Four protons and four neutrons in the 0f7/2 shell with pairing and a quadrupole force: bounds on the lowest T = 0 level

Four protons and four neutrons occupy one j = 7/2 orbit, a finite basis of 16 states, as in the simplest model of ⁴⁸Cr on a ⁴⁰Ca core. In MeV,
H = −1.5 n₀ − 0.81 n₁ − 0.47 n₂ − 0.05 n₃ + 0.33 n₄ + 0.52 n₅ + 0.33 n₆ − 0.47 n₇,
where n_J counts the pairs of angular momentum J = 0, …, 7 (isospin 1 for even J, 0 for odd). The pair energies are those of a quadrupole–quadrupole attraction, rounded, with a further 0.5 MeV of attraction for J = 0. Bound E, the lowest of the 134 levels with isospin T = 0 and any total spin I.

Bounds are rounded outwards (lower ones down, upper ones up), and the certificate's collected terms down. Gaps and percentages come from the printed numbers.

⟨H⟩ depends only on the mean n_J ≥ 0, so minimizing it under any conditions that every state obeys bounds E from below. There are 8·7/2 = 28 pairs, so E ≥ 28·(−1.5) = −42. Written as a sum over pairs, T² fixes Y = n₀ + n₂ + n₄ + n₆ at T(T + 1)/2 + 3·8·6/8 = 18. These sum rules give −35.10, at n₀ = 18 and n₁ = 10.

The square of the rank-k multipole operator (k = 1, …, 7) can't be negative. Recoupled into pairs, it is G_k = 8 + 2 Σ R_k(J) n_J ≥ 0, with R_k(J) = −8(−1)^J{7/2 7/2 J; 7/2 7/2 k} (a 6j symbol). The isovector one (k ≥ 1) is G′_k = 24 + 2 (Σ_(J even) − 3 Σ_(J odd)) R_k(J) n_J ≥ 0. The SO(5) quasi-spin Casimir gives n₀ = [(8 − v)(14 − v)/4 + t(t + 1)]/8 at seniority v and reduced isospin t. State counting allows (v, t) = (0, 0), (2, 1), (4, 2), (4, 0), (6, 1) and (8, 0), with n₀ = 7/2, 5/2, 2, 5/4, 3/4 and 0, so n₀ ≤ 7/2.

Of these 15 inequalities the minimum violates seven. Each step imposes the violated one that raises the bound most. Only the closest runners-up are named, and bounds come from the unrounded minima.
1. G₃ = 8 − (462 n₀ + 286 n₁ + 22 n₂ − 186 n₃ − 202 n₄ + 6 n₅ + 238 n₆ − 98 n₇)/231 is −40.4 there. Imposing G₃ ≥ 0 gives E ≥ −18.86, at n₀ = 304/55, n₂ = 686/55 and n₇ = 10. In its place, n₀ ≤ 7/2 would give −20.17, G′₇ (which was −59) would give −20.69 and G₁ (which was −47) would give −23.16.
2. G₁ = 8 − (126 n₀ + 118 n₁ + 102 n₂ + 78 n₃ + 46 n₄ + 6 n₅ − 42 n₆ − 98 n₇)/63 is −7.69 there. Imposing G₁ ≥ 0 gives E ≥ −15.52, at n₀ = 174/19, n₄ ≈ 7.97, n₆ ≈ 0.871 and n₇ = 10. In its place, G₇ (which was −15) would give −15.56, G′₁ (which was −54) would give −17.47 and n₀ ≤ 7/2 would give −17.56.
3. G′₁ = 24 − (126 n₀ − 354 n₁ + 102 n₂ − 234 n₃ + 46 n₄ − 18 n₅ − 42 n₆ + 294 n₇)/63 is −46.2 there. Imposing G′₁ ≥ 0 gives E ≥ −8.18, at n₀ ≈ 4.52, n₁ = 91/27, n₄ ≈ 8.55, n₆ ≈ 4.93 and n₇ = 179/27. In its place, G₇ (which was −11) would give −9.70.
4. G₅ = 8 − (6006 n₀ + 286 n₁ − 3146 n₂ + 78 n₃ + 2678 n₄ − 2178 n₅ + 742 n₆ − 98 n₇)/3003 is −9.99 there. Imposing G₅ ≥ 0 gives E ≥ −7.93, at n₀ = 170/63, n₁ = 91/27, n₂ ≈ 3.85, n₄ ≈ 5.74, n₆ ≈ 5.72 and n₇ = 179/27. In its place, n₀ ≤ 7/2 would give −8.04.
5. G′₂ = 24 + (210 n₀ − 510 n₁ + 98 n₂ − 30 n₃ − 70 n₄ + 330 n₅ − 70 n₆ − 294 n₇)/105 is −9.58 there. Imposing G′₂ ≥ 0 gives E ≥ −7.91, at n₀ ≈ 3.34, n₁ = 118/63, n₂ ≈ 3.95, n₃ ≈ 1.84, n₄ ≈ 4.34, n₆ ≈ 6.37 and n₇ ≈ 6.29. In its place, G′₇ (which was −1.6) would give −7.92.
Now all 15 hold. For a certificate, subtract the conditions with rounded multipliers, collect terms, and give all 28 pairs the lowest coefficient:
H ≥ H − 0.3957 G₃ − 0.3721 G₁ − 0.1557 G′₁ − 0.02545 G₅ − 0.002192 G′₂ − 0.8784 (Y − 18)
≥ 5.6757 − 0.4849 n₀ − 0.4850 n₁ − 0.4849 n₂ − 0.4850 n₃ − 0.4849 n₄ + 0.4958 n₅ − 0.4849 n₆ − 0.4848 n₇
≥ 5.6757 − 28·0.4850 ≥ −7.91.
Leaving out one group at a time, the linear program falls to −10.54 without the odd-rank G_k and to −9.66 without the G′_k, and can spare seniority or the even-rank G_k.

Trial states in this sector bound E from above. The one of seniority 0, with n_J ≈ 3.50, 0.83, 2.69, 1.94, 4.83, 3.06, 6.98, 4.17, gives E ≤ −3.75. The best T = 0 vector in 390 determinants (20 ms), with n_J ≈ 2.90, 1.32, 3.94, 1.80, 4.52, 1.79, 6.64, 5.09, gives E ≤ −5.13. The best vector's excess of 2.78 MeV over −7.91 comes from the certificate's terms (multiplier times value in the unrounded state), led by 0.9808·1.79 for n₅ (63%), 0.1557·3.80 for G′₁ (21%) and 0.3957·0.862 for G₃ (12%).

For O of the form a†a†a† (T1) or a†a†a (T2), the three-body terms of O†O + OO† ≥ 0 cancel, which leaves 37 matrix conditions on the n_J, of size ≤ 8. Step 5 violates 19, above all T2 at rank 3/2 and isospin 1/2. That one implies −40 n₀ − 97 n₁ + 67 n₂ + 34 n₃ + 16 n₄ + 145 n₅ − 33 n₆ − 25 n₇ ≥ 0, where step 5 has −286, and this cut alone gives −7.67. With all 37, a minimum (uncertified) has n_J ≈ 2.90, 1.35, 4.07, 1.83, 4.36, 1.62, 6.66, 5.20.
conditions | E ≥ | gap | time
sum rules | −35.10 | 485% | <1 ms
linear program | −7.91 | 45% | 1 ms
+ T1 | −6.12 | 16% | 20 ms
+ T2 | −5.42 | 4.7% | 50 ms
Gaps to the upper bound are shares of the 6.18 MeV of binding below 1.05, the mean energy of all T = 0 states. So −5.42 ≤ E ≤ −5.13 MeV, with the lower bound from the T2 row, whose own certificate isn't printed.

At fixed I, Σ J(J + 1) n_J is fixed too, and each spin gets its own two lower bounds and upper bound. Here are eight of them.
I | levels | linear program | + T1, T2 | E ≤
0 | 6 | −7.91 | −5.42 | −5.13
1 | 3 | −7.47 | −3.94 | 0.50
2 | 13 | −7.66 | −5.17 | −4.37
3 | 9 | −7.35 | −4.34 | −1.59
4 | 18 | −7.33 | −4.82 | −3.79
5 | 12 | −7.04 | −4.36 | −2.23
6 | 17 | −6.83 | −4.21 | −3.05
7 | 11 | −6.34 | −3.31 | −1.33
The lowest T = 0 level lies at or below −5.13. Run on all 16 possible spins, listed or not, the linear program leaves I ≤ 9 for it, the least bound among the rest being −5.11 at I = 10. Adding T1 and T2 leaves I = 0 or 2, the least bound among the rest being −5.11 at I = 10, where only the linear program was run.